Temple's bound for H₄³⁺ as a trigonal pyramid

Nuclei 1–3 (charge 1) are at height z = 0, 1.2 from the z axis, at azimuths 0°, 120° and 240°; nucleus 4 (charge 1) is at (0,0,1.2). They are held fixed. An electron in ℝ³, at distances r₁, …, r₄ from them, has H = −½Δ − 1/r₁ − 1/r₂ − 1/r₃ − 1/r₄ in atomic units. We enclose its ground energy E from a trial function's mean ⟨H⟩ and variance σ².

Bounds are rounded outwards (lower ones down, upper ones up), and gaps come from the printed numbers. Each basis's ⟨H⟩ and Eckart's numerator are rounded up, and ρ and Eckart's denominator down.

The point group C₃v makes the sites within {1–3} equivalent. The distances, which the sums use unrounded, are
site | to 1 | to 2 | to 3 | to 4 | others' charge/distance, summed | ⟨H⟩ in its 1s orbital
1 | 0 | 2.08 | 2.08 | 1.70 | 1.55 | −1.95
4 | 1.70 | 1.70 | 1.70 | 0 | 1.77 | −2.11

The ground state has no node, so the group leaves it unchanged, and all trial functions below are invariant too. If ρ is at most the next level of that symmetry, then ⟨(H−E)(H−ρ)⟩ ≥ 0, so E ≥ ⟨H⟩ − σ²/(ρ − ⟨H⟩) once ⟨H⟩ < ρ. Birman–Schwinger with N Sturmian shells on each of the 4 sites and a bounded tail certifies these floors under the first three such levels:
N | lowest | second | third | time
2 | −2.58 | −1.87 | −1.27 | 20 ms
4 | −2.48 | −1.58 | −1.06 | 10 ms
6 | −2.47 | −1.55 | −1.06 | 20 ms
8 | −2.46 | −1.55 | −1.06 | 60 ms
12 | −2.46 | −1.55 | −1.05 | 0.3 s
17 | −2.456 | −1.542 | −1.050 | 5.0 s
So take ρ = −1.55.

As a first trial function u, add up
7e^(−0.8rᵢ²) + 3e^(−5rᵢ²) for i = 1–3;
10e^(−0.8r₄²) + 4e^(−5r₄²).
With T = −½Δ and V = T − H, normalized u has ⟨T⟩ = 0.840, ⟨V⟩ = 3.228, ‖Tu‖² = 1.915, 2⟨Tu,Vu⟩ = 7.591 and ⟨V²⟩ = 11.973. So ⟨H⟩ is in [−2.388, −2.387] and σ² = ‖Hu‖² − ⟨H⟩² ≈ 1.915 − 7.591 + 11.973 − 5.702, from unrounded integrals, is at most 0.596, which gives E ≥ −2.388 − 0.596/0.837 ≥ −3.11.

Now give each site Gaussians with exponents 0.04×2.5ʲ, j = 0–31 for s, 1–10 for p, 1–6 for d and 2–4 for f, and keep their combinations of that symmetry; the interval integrals take 4.2 s. Temple uses the Ritz vector, and Lehmann's bound is Temple's maximized over the basis, which grows in j or in angular momentum, whichever gives the smaller σ². The split is the percentage of σ² within 0.1 of a site, from 0.1 to 1, and beyond 1 (uncertified).
basis | size | ⟨H⟩ | σ² ≤ | split | Temple | Lehmann | its gap/(−E)
s, j≤3 | 8 | −2.372 | 0.680 | 36/52/12 | −3.20 | −3.09 | 29%
s, j≤6 | 14 | −2.411 | 0.406 | 64/24/12 | −2.89 | −2.81 | 16%
s, j≤10 | 22 | −2.413 | 0.178 | 32/39/29 | −2.62 | −2.59 | 7.2%
sp, j≤10 | 52 | −2.4543 | 0.0588 | 87/9/4 | −2.520 | −2.516 | 2.5%
sp, j≤15 | 62 | −2.4543 | 0.0132 | 42/41/17 | −2.469 | −2.467 | 0.52%
spd, j≤15 | 86 | −2.45551 | 0.00571 | 94/4/2 | −2.4619 | −2.4616 | 0.25%
spd, j≤20 | 96 | −2.455514 | 0.000877 | 63/23/14 | −2.45649 | −2.45636 | 0.034%
spd, j≤25 | 106 | −2.455514 | 0.000403 | 20/51/29 | −2.45596 | −2.45583 | 0.013%
spdf, j≤25 | 124 | −2.4555391 | 8.35×10⁻⁵ | 73/17/10 | −2.455632 | −2.455618 | 0.0032%
spdf, j≤31 | 136 | −2.4555391 | 3.18×10⁻⁵ | 28/46/26 | −2.455575 | −2.455562 | 0.00093%
In the last row Temple's bound is 3.18×10⁻⁵/0.906 ≈ 3.5×10⁻⁵ under ⟨H⟩, and beats the Sturmian floor −2.456.

Raising the top exponent from 37253 to 3.6×10⁶ divides σ² by 6.5 and lifts Temple's bound by 0.0054, while the unrounded ⟨H⟩ moves by 6×10⁻⁹. A missing cusp costs variance in proportion to (charge × ψ)² at the site. The best ψ has |ψ| = 0.33 at {1–3} and |ψ| = 0.49 at {4}, which, counting every site, predicts shares of 58% and 42%; within 0.1 of the sites, the row spd, j≤15 has 58% and 42%.

Leaving out some of the 136 functions moves the two unrounded bounds as follows:
left out | ⟨H⟩ rises by | Lehmann falls by
j>10 | 5.0×10⁻⁶ | 0.054
exponents up to 0.1 | 1.3×10⁻⁶ | 4.2×10⁻⁶
p | 0.0034 | 0.018
d | 0.00073 | 0.0036
f | 2.5×10⁻⁵ | 0.00021
those on {1–3} | 0.041 | 0.065
those on {4} | 0.015 | 0.017

With ρ = −1.87 from N = 2, Temple's last gap would be 5.4×10⁻⁵ in place of 3.5×10⁻⁵. Ignoring symmetry, ρ couldn't exceed the first excited level, about −1.645 (uncertified), which would widen the gap at least 1.1-fold. Lehmann's method with two levels under ρ = −1.05 gives E ≥ −2.455554. Its floor for the second level of this symmetry, with the second Ritz value, puts that level in [−1.541204, −1.541141], which is [0.914335, 0.914413] above E. By Eckart's inequality, at most (⟨H⟩ − E)/(ρ − E) ≤ 1.5×10⁻⁵/0.905 ≤ 1.7×10⁻⁵ of the last Ritz vector's squared norm lies outside the true state. Altogether −2.455554 ≤ E ≤ −2.4555391.